One electron in C₂H₂¹³⁺, with neighbouring nuclei 0.5 bohr apart

Nuclei of charges 6, 1, 6 and 1 are fixed in order round a rhombus of side 0.5 bohr, starting at a 120° corner. In atomic units and in the continuum, an electron has h = −∇²/2 − Σ Zₖ/rₖ. Bound its lowest level E.

Final and intermediate bounds are rounded outwards (lower ones down, upper ones up), with their coefficients rounded in the safe direction and distances between nuclei down. Gaps come from the printed bounds.

1. The united atom. With kinetic shares 3/7, 1/14, 3/7, 1/14, h is an average of atoms of charge 14, so E ≥ −14²/2 = −98.

2. One function on each nucleus. With K = (κ² − ∇²)/2, each 1/rₖ is K/κ on e^(−κrₖ) and at most K/(2κ) on its K-orthogonal complement (Coulomb Sturmians). In K's inner product their normalized overlap is S = (1 + κd)e^(−κd) at distance d. So h's nth level is at least −κ²/2 if Σ Zₖ + λₙ ≤ 2κ, where λₙ is the nth largest eigenvalue of SₖₗZₗ.
At κ = 10.2, S is at most 0.0372 (d = 0.5) and 0.0015 (d = 0.5√3), and λ₁ is at most the largest row sum with the weights 1, 0.085, 1, 0.085:
nuclei 1 and 3: 6 + 6.17·0.0372 ≤ 6.230
nuclei 2 and 4: 1 + (12·0.0372 + 0.085·0.0015)/0.085 ≤ 6.254
As 14 + 6.254 ≤ 2·10.2, E ≥ −10.2²/2 = −52.02.

3. A ball around each nucleus. For any vector field F, −∇² ≥ div F − F². Take F outward, of size Z(1 − x²) with x = r/a, in disjoint balls of radius a, and zero outside. In a ball that leaves the potential −W, with W ≤ Z²(1 − x²)²/2 + 2Zx/a + Σ Zₖ/(dₖ − ax), summed over the other nuclei at distances dₖ. That sum is convex, so it lies below its chord. The resulting quartic is convex for x ≥ 0.6, and below that x² − x⁴/2 ≥ 0.82x². Outside the balls the attraction is harmonic, so it peaks on a surface, where it's below W. Hence E ≥ −max W.
Nuclei 1 and 3, a = 0.25: the chord runs from 8/0.5 = 16 to 8/0.25 = 32, so
W ≤ 34 + 64x − 36x² + 18x⁴ ≤ max(34 + 0.6·64 − 0.36·29.52, 80) = 80.
Nuclei 2 and 4, a = 0.25: the chord runs from 12/0.5 + 1/0.866 ≤ 25.16 to 12/0.25 + 1/0.616 ≤ 49.63, so
W ≤ 25.66 + 32.47x − x² + x⁴/2 ≤ max(25.66 + 0.6·32.47 − 0.36·0.82, 57.63) = 57.63.
So E ≥ −80.

4. A trial state. Put e^(−s) at nucleus 1, with s = 6r. Its kinetic energy is (1/2)·6², and its potential is 6·v(s), with v = 1/s − (1/s + 1)e^(−2s).
Charge 6 at the centre: v = 1.
Charge 8 at distance 0.5: s = 3 and v ≥ 0.33002.
So E ≤ (1/2)·6² − 6·(6 + 8·0.33002) ≤ −33.84.

Result: −52.02 ≤ E ≤ −33.84. Relative to the trial state's total binding, 33.84, the gaps are 190% (united atom), 53.7% (Sturmians) and 136% (balls). A Gaussian basis gives −37.03 (uncertified), 14.99 above the lower bound and 3.19 below the upper. The nuclei repel by 60/0.5 + 1/(0.5√3) ≥ 121.15, so the total is at least 69.13, above the −18 of separated nuclei.

Second case. Nuclei of charges 6, 1, 6 and 1 are fixed in order round a rhombus of side 1.2 bohr, starting at a 120° corner.

1. The united atom. As in the last case.

2. A ball around each nucleus.
Nuclei 1 and 3, a = 0.6: the chord runs from 8/1.2 ≤ 6.667 to 8/0.6 ≤ 13.34, so
W ≤ 24.667 + 26.68x − 36x² + 18x⁴ ≤ max(24.667 + 26.68²/(4·29.52), 33.347) ≤ 33.35.
Nuclei 2 and 4, a = 0.6: the chord runs from 12/1.2 + 1/2.078 ≤ 10.49 to 12/0.6 + 1/1.478 ≤ 20.68, so
W ≤ 10.99 + 13.53x − x² + x⁴/2 ≤ max(10.99 + 0.6·13.53 − 0.36·0.82, 24.02) = 24.02.
So E ≥ −33.35.

3. A trial state. Put e^(−s) at nucleus 1, with s = 6r. Its kinetic energy is (1/2)·6², and its potential is 6·v(s), with v = 1/s − (1/s + 1)e^(−2s).
Charge 6 at the centre: v = 1.
Charge 8 at distance 1.2: s = 7.2 and v ≥ 0.13888.
So E ≤ (1/2)·6² − 6·(6 + 8·0.13888) ≤ −24.66.

Result: −33.35 ≤ E ≤ −24.66. Relative to the trial state's total binding, 24.66, the gaps are 297% (united atom) and 35.2% (balls). The nuclei repel by 60/1.2 + 1/(1.2√3) ≥ 50.48, so the total is at least 17.13, above the −18 of separated nuclei.

Third case. Nuclei of charges 6, 1, 6 and 1 are fixed in order round a rhombus of side 1.65 bohr, starting at a 120° corner.

1. The united atom. As in the last case.

2. A ball around each nucleus.
Nuclei 1 and 3, a = 0.825: the chord runs from 8/1.65 ≤ 4.849 to 8/0.825 ≤ 9.697, so
W ≤ 22.849 + 19.40x − 36x² + 18x⁴ ≤ max(22.849 + 19.40²/(4·29.52), 24.249) ≤ 26.04.
Nuclei 2 and 4, a = 0.825: the chord runs from 12/1.65 + 1/2.857 ≤ 7.623 to 12/0.825 + 1/2.032 ≤ 15.04, so
W ≤ 8.123 + 9.842x − x² + x⁴/2 ≤ max(8.123 + 0.6·9.842 − 0.36·0.82, 17.465) ≤ 17.47.
So E ≥ −26.04.

3. A trial state. Put e^(−s) at nucleus 1, with s = 6r. Its kinetic energy is (1/2)·6², and its potential is 6·v(s), with v = 1/s − (1/s + 1)e^(−2s).
Charge 6 at the centre: v = 1.
Charge 8 at distance 1.65: s = 9.9 and v ≥ 0.10101.
So E ≤ (1/2)·6² − 6·(6 + 8·0.10101) ≤ −22.84.

Result: −26.04 ≤ E ≤ −22.84. Relative to the trial state's total binding, 22.84, the gaps are 329% (united atom) and 14.0% (balls). The nuclei repel by 60/1.65 + 1/(1.65√3) ≥ 36.71, so the total is at least 10.67, above the −18 of separated nuclei.